A triangle in the magnetic field B = 1.2

The vertices are (0, 0), (7, 7) and (0, 5). Bound the lowest eigenvalue λ₁ of the continuum (−i∇ − A)², with curl A = B and hard walls.

Bounds, including that on |A|, are rounded outwards (lower ones down, upper ones up). Percentages come from the printed bounds.

The flux is 1.2×17.5/2π = 3.34 quanta. Take A = B(0.3x − 0.5y + 1.6, 0.5x − 0.3y + 0.2).

corner | A/B | squared
(0, 0) | (1.6, 0.2) | 2.6
(7, 7) | (0.2, 1.6) | 2.6
(0, 5) | (−0.9, −1.3) | 2.5

So |A| ≤ 1.62B, and by the triangle inequality no √λₙ moves faster than 1.62 per unit of B. If the bound so carried for level n exceeds Ritz value n − 1, Lehmann–Goerisch restores tight lower bounds below n. Each step thus spends at least one level. At B = 0, where Lehmann–Goerisch starts the chain from Liu's bound on a higher level, 1.6109 ≤ λ₁ ≤ 1.6110. Each row carries one bound to the next field, checks it against the Ritz value below it, and encloses λ₁ there.

at the old B | new B | carried bound | Ritz | λ₁
λ₂₅ ≥ 22.90 | 0.01 | (√22.90 − 0.0162)² ≥ 22.74 | λ₂₄ ≤ 22.51 | 1.611 to 1.612
λ₂₃ ≥ 21.22 | 0.02 | (√21.22 − 0.0162)² ≥ 21.07 | λ₂₂ ≤ 20.74 | 1.611 to 1.612
λ₂₁ ≥ 19.96 | 0.05 | (√19.96 − 0.0486)² ≥ 19.52 | λ₂₀ ≤ 18.91 | 1.611 to 1.612
λ₂₀ ≥ 18.74 | 0.06 | (√18.74 − 0.0162)² ≥ 18.60 | λ₁₉ ≤ 18.35 | 1.611 to 1.612
λ₁₈ ≥ 17.68 | 0.11 | (√17.68 − 0.081)² ≥ 17.00 | λ₁₇ ≤ 16.64 | 1.613 to 1.614
λ₁₇ ≥ 16.50 | 0.16 | (√16.50 − 0.081)² ≥ 15.84 | λ₁₆ ≤ 15.66 | 1.616 to 1.617
λ₁₆ ≥ 15.49 | 0.18 | (√15.49 − 0.0324)² ≥ 15.23 | λ₁₅ ≤ 15.03 | 1.617 to 1.618
λ₁₅ ≥ 14.91 | 0.21 | (√14.91 − 0.0486)² ≥ 14.53 | λ₁₄ ≤ 14.36 | 1.619 to 1.620
λ₁₄ ≥ 14.24 | 0.29 | (√14.24 − 0.1296)² ≥ 13.27 | λ₁₃ ≤ 13.12 | 1.627 to 1.628
λ₁₃ ≥ 13.04 | 0.31 | (√13.04 − 0.0324)² ≥ 12.80 | λ₁₂ ≤ 12.64 | 1.629 to 1.630
λ₁₂ ≥ 12.56 | 0.41 | (√12.56 − 0.162)² ≥ 11.43 | λ₁₁ ≤ 11.30 | 1.643 to 1.644
λ₁₁ ≥ 11.24 | 0.46 | (√11.24 − 0.081)² ≥ 10.70 | λ₁₀ ≤ 10.61 | 1.652 to 1.653
λ₁₀ ≥ 10.56 | 0.52 | (√10.56 − 0.0972)² ≥ 9.937 | λ₉ ≤ 9.839 | 1.663 to 1.664
λ₉ ≥ 9.811 | 0.63 | (√9.811 − 0.1782)² ≥ 8.726 | λ₈ ≤ 8.687 | 1.688 to 1.689
λ₈ ≥ 8.656 | 0.68 | (√8.656 − 0.081)² ≥ 8.185 | λ₇ ≤ 8.124 | 1.700 to 1.701
λ₇ ≥ 8.109 | 0.81 | (√8.109 − 0.2106)² ≥ 6.953 | λ₆ ≤ 6.851 | 1.737 to 1.738
λ₆ ≥ 6.846 | 0.91 | (√6.846 − 0.162)² ≥ 6.024 | λ₅ ≤ 5.974 | 1.770 to 1.771
λ₅ ≥ 5.970 | 1.01 | (√5.970 − 0.162)² ≥ 5.204 | λ₄ ≤ 5.153 | 1.806 to 1.807
λ₄ ≥ 5.149 | 1.18 | (√5.149 − 0.2754)² ≥ 3.975 | λ₃ ≤ 3.956 | 1.876 to 1.877
λ₃ ≥ 3.952 | 1.2 | (√3.952 − 0.0324)² ≥ 3.824 | λ₂ ≤ 2.866 | 1.88544 to 1.88545

After 20 steps with 526 quintic functions (4.0 s), 1.88544 ≤ λ₁ ≤ 1.88545, a width of 0.0036% of the magnetic shift, which is about 1.88545 − 1.6109 = 0.27455. Also 2.865 ≤ λ₂ ≤ 2.866. The Landau bound λ₁ ≥ B reaches 64% of λ₁, and the diamagnetic bound, which is the field-free 1.6109, reaches 85%. Uncertified, the field-free state has the position covariance C ≈ [0.548, 0.221; 0.221, 0.489], so its shift B² det C/tr C ≈ 0.304 in the best linear gauge is 1.11 times the true one.